Which solvable potential comes closest to a sum of two powers?

In the continuum in three dimensions, H = −∇² + V(r) (ħ = 1, mass ½), with V(r) = r² − 15/√r. With n radial nodes, bound the levels (n = 0, ℓ = 0), (n = 0, ℓ = 1), (n = 0, ℓ = 2) and (n = 1, ℓ = 1) by pointwise comparison with solvable potentials. Errors, in brackets, are relative to the kinetic energy.

Bounds are rounded outwards (lower ones down, upper ones up). Errors and the gap come from the printed numbers.

Let U be V plus the centrifugal term. If U − W ≥ c everywhere, min–max puts each level above c plus W's level, and U − W ≤ c puts it below. Each c is proved in interval arithmetic, for rounded parameters. Only some of the forms tried are listed. On each side the last is the best, leaving aside any that barely improves on a simpler one. Errors are measured from the middle of the node count's interval.

For n = 0, ℓ = 0, U = r² − 15/√r, and a validated node count gives −15.759 < E < −15.758, with a kinetic energy near 5.95.
- The Coulomb form, W = s(s − 1)/r² − b/r, has the level −b²/(2n + 2s)². With s = 1 and b = 4.94: W = −4.94/r and U − W ≥ −11.21, tightest at r ≈ 0.41. Adding −(4.94/2)² ≈ −6.101 gives E ≥ −17.32 (26%).
- The Pöschl–Teller form, W = α²s(s − 1)/sinh²(αr) − α²b(b + 1) sech²(αr), has the level −α²(b − s − 2n)² if b > s + 2n. With α = 2.4, s = 0.81 and b = 1.42: W = −0.886464/sinh²(2.4r) − 19.793664 sech²(2.4r) and U − W ≥ −14.812, tightest at r ≈ 0.14 and 0.63. Adding −(2.4·0.61)² ≈ −2.143 gives E ≥ −16.96 (20%).
- From below, the search found no gain from moving s away from 1 in the Coulomb form.
- The oscillator form, W = s(s − 1)/r² + b²r², has the level b(4n + 2s + 1). With s = 1 and b = 3.38: W = 11.4244r² and U − W ≤ −23.004, tightest at r ≈ 0.66. Adding 3.38·3 ≈ 10.140 gives E ≤ −12.86 (49%).
- The trigonometric Rosen–Morse form, W = s(s − 1)α²/sin²(αr) − bα cot(αr), has the level −b²/(2n + 2s)² + α²(n + s)² inside a wall at π/α. With α = 1.5, s = 1.14 and b = 4.92: W = 0.3591/sin²(1.5r) − 7.38 cot(1.5r) and U − W ≤ −13.671, tightest at r ≈ 0.16 and 0.77. Adding 1.71² − (4.92/2.28)² ≈ −1.732 gives E ≤ −15.40 (6.0%).
- From above, the search found no gain from moving s away from 1 in the oscillator form.
The gap is 26%. This is how far the two best curves lie from U:
r | 0.13 | 0.28 | 0.53 | 0.88 | 1.3
probability inside r | 2% | 15% | 50% | 85% | 98%
Pöschl–Teller, below | 0.03 | 1.23 | 0.16 | 0.78 | 3.51
trigonometric Rosen–Morse, above | 0.11 | 0.23 | 0.12 | 0.04 | 1.15

For n = 0, ℓ = 1, U = r² − 15/√r + 2/r², and a validated node count gives −9.0987 < E < −9.0986, with a kinetic energy near 5.14.
- Coulomb, with s = 2 and b = 8.69: W = 2/r² − 8.69/r and U − W ≥ −5.347, tightest at r ≈ 0.91. Adding −(8.69/4)² ≈ −4.720 gives E ≥ −10.07 (19%).
- Pöschl–Teller, with α = 0.73, s = 1.59 and b = 4.62: W = 0.49991349/sinh²(0.73r) − 13.83642876 sech²(0.73r) and U − W ≥ −4.427, tightest at r ≈ 0.54 and 1.3. Adding −(0.73·3.03)² ≈ −4.893 gives E ≥ −9.32 (4.3%).
- Oscillator, with s = 2 and b = 1.92: W = 2/r² + 3.6864r² and U − W ≤ −17.539, tightest at r ≈ 1.1. Adding 1.92·5 ≈ 9.600 gives E ≤ −7.93 (23%).
- Trigonometric Rosen–Morse, with α = 0.91, s = 2.25 and b = 8.07: W = 2.32903125/sin²(0.91r) − 7.3437 cot(0.91r) and U − W ≤ −9.9976, tightest at r ≈ 0.57 and 1.4. Adding 2.0475² − (8.07/4.5)² ≈ 0.9762 gives E ≤ −9.021 (1.5%).

For n = 0, ℓ = 2, U = r² − 15/√r + 6/r², and a validated node count gives −5.2204 < E < −5.2203, with a kinetic energy near 5.50.
- Pseudoharmonic, with s = 1.79 and b = 1: W = 1.4141/r² + r² and U − W ≥ −10.521, tightest at r ≈ 1.1. Adding 1·4.58 ≈ 4.580 gives E ≥ −5.95 (13%).
- Pöschl–Teller, with α = 0.37, s = 2.5 and b = 11.9: W = 0.513375/sinh²(0.37r) − 21.015519 sech²(0.37r) and U − W ≥ 6.7902, tightest at r ≈ 0.92 and 1.9. Adding −(0.37·9.4)² ≈ −12.0965 gives E ≥ −5.307 (1.6%).
- Oscillator, with s = 3 and b = 1.52: W = 6/r² + 2.3104r² and U − W ≤ −15.194, tightest at r ≈ 1.5. Adding 1.52·7 ≈ 10.640 gives E ≤ −4.55 (12%).
- Trigonometric Rosen–Morse, with α = 0.73, s = 3.39 and b = 11.2: W = 4.31760909/sin²(0.73r) − 8.176 cot(0.73r) and U − W ≤ −8.5558, tightest at r ≈ 1.8. Adding 2.4747² − (11.2/6.78)² ≈ 3.3953 gives E ≤ −5.160 (1.1%).

For n = 1, ℓ = 1, U = r² − 15/√r + 2/r², and a validated node count gives −3.420 < E < −3.419, with a kinetic energy near 6.42.
- Coulomb, with s = 2 and b = 13.5: W = 2/r² − 13.5/r and U − W ≥ −1.088, tightest at r ≈ 1.3. Adding −(13.5/6)² ≈ −5.063 gives E ≥ −6.16 (43%).
- Pöschl–Teller, with α = 0.47, s = 1.55 and b = 9.17: W = 0.18831725/sinh²(0.47r) − 20.60089101 sech²(0.47r) and U − W ≥ 3.19, tightest at r ≈ 0.51 and 2.1. Adding −(0.47·5.62)² ≈ −6.977 gives E ≥ −3.79 (5.8%).
- Oscillator, with s = 2 and b = 1.35: W = 2/r² + 1.8225r² and U − W ≤ −13.842, tightest at r ≈ 1.8. Adding 1.35·9 ≈ 12.150 gives E ≤ −1.69 (27%).
- Trigonometric Rosen–Morse, with α = 0.78, s = 2.36 and b = 9.75: W = 1.95272064/sin²(0.78r) − 7.605 cot(0.78r) and U − W ≤ −7.959, tightest at r ≈ 0.52 and 2.1. Adding 2.6208² − (9.75/6.72)² ≈ 4.764 gives E ≤ −3.19 (3.6%).

By these comparisons, the step from (n = 0, ℓ = 2) up to (n = 1, ℓ = 1) is between 1.37 and 2.12, which proves their order.